2 + 6 unequal charges on the sphere S³ with the logarithmic repulsion −ln r

8 classical particles lie on the unit sphere in ℝ⁴: 2 of kind A with charge q = 1 and 6 of kind B with charge q = 4. A pair at chord distance r has the energy qq′ times −ln r. Enclose the lowest total energy E₀.

Bounds are rounded outwards (lower ones down, upper ones up). Unless stated otherwise, gaps come from the printed bounds.

With t = x·y = 1 − r²/2, two unit charges have f(t) = −½ ln(2 − 2t). The zonal polynomials of S³ are P₁ = t, P₂ = (4t² − 1)/3, P₃ = 2t³ − t, P₄ = (16t⁴ − 12t² + 1)/5, … By the addition theorem, Σ_ij z_i z_j P_k(t_ij) ≥ 0 for any weights z.

First take z = q. Then any h = Σ c_k P_k ≤ f with c₁, c₂, … ≥ 0 gives E₀ ≥ [676c₀ − 98h(1)]/2, as Σq = 26 and Σq² = 98. That is the Delsarte–Yudin problem for M = 338/49 ≈ 6.898 equal particles. If their low multipoles vanished, a particle's partners would have Σ t^j = M⟨t^j⟩ − 1, with the uniform average ⟨t^j⟩, that is −1, 0.7245, −1, … The best h of degree m touches f at the nodes t of their Gauss or Radau rule, with weights w, and proves 49 Σ w f. The table uses the unrounded t and w.
m | t (w) | f(t) | lower bound
1 | −0.170 (5.9) | −0.4249 | −122.80
2 | −1 (0.71), −0.056 (5.19) | −0.6931, −0.3739 | −119.143

A single h touches f at the same t for all pairs, whatever their charges. Instead give pairs of the kinds a and b their own h_ab = c_ab + Σ G_k[a, b] P_k ≤ f. If the matrices G_k are positive semidefinite, each multipole term T_k = ½ Σ_ij q_i q_j G_k[a_i, a_j] P_k(t_ij) is nonnegative, and E is a constant plus Σ_pairs qq′(f − h_ab) + Σ T_k. A certificate of degree 2, checked in interval arithmetic, is
h_AA = −0.30478 + 0.5938 P₁ + 0.2022 P₂
h_AB = −0.30209 + 0.534 P₁ + 0.1429 P₂
h_BB = −0.31389 + 0.4803 P₁ + 0.101 P₂
The G_k pass an exact positivity test, with determinants 4.6×10⁻⁵, 1.8×10⁻⁶. The constant is qq′c_ab for each pair, less ½q² Σ_k G_k[a, a] for each particle:
E₀ ≥ 1 × (−0.30478) + 48 × (−0.30209) + 240 × (−0.31389) − 1 × 0.796 − 48 × 0.5813 = −118.8371.

Semidefinite programs give the best certificates. The middle columns are the dual optimum's nearest shell with at least 0.05 partners, as t (partners), and are uncertified.
degree | A around A | A around B | B around B | lower bound | seconds
1 | 0.075 (1) | −0.051 (2) | −0.194 (5) | −122.62 | 0.05
2 | 0.369 (1) | 0.159 (1.62) | −0.109 (4.53) | −118.834 | 0.09
3 | 0.528 (0.2) | 0.174 (1.65) | −0.11 (4.52) | −118.786 | 0.1
6 | 0.528 (0.2) | 0.174 (1.65) | −0.11 (4.52) | −118.786 | 0.2
12 | 0.548 (0.22) | 0.173 (1.64) | −0.11 (4.52) | −118.786 | 0.4

The best of 800 numerical descents has its nearest pairs in these ranges (up to four in a row).
pairs | t (partners) | energy of all such pairs
A around A | 0.04 (1) | −0.32379
A around B | 0.16 (1.33), 0.05 (0.33), −1 (0.33) | −16.36166
B around B | 0.05 (1.33), −0.14 to −0.15 (3), −0.9 (0.67) | −101.63253
So −118.786 ≤ E₀ ≤ −118.317. Relative to the correlation energy (the 46.07 saved over random positions), the gap is 1.8% with a single h of degree 2, and with matrices 9.3% at degree 1, 1.1% at 2, 1.0% at 3, 1.0% at 6 and 1.0% at 12.

From unrounded values, the last gap comes from f − h on BB pairs (49%), T₂ (41%), f − h on AA pairs (4%), f − h on AB pairs (2%) and other terms, each no larger (4% in all). In the degree-12 certificate, the top eigenvectors of G₁, G₂, …, times the charges, weight a B 3.56, 2.56, 0.62 times as much as an A, against the charge ratio 4.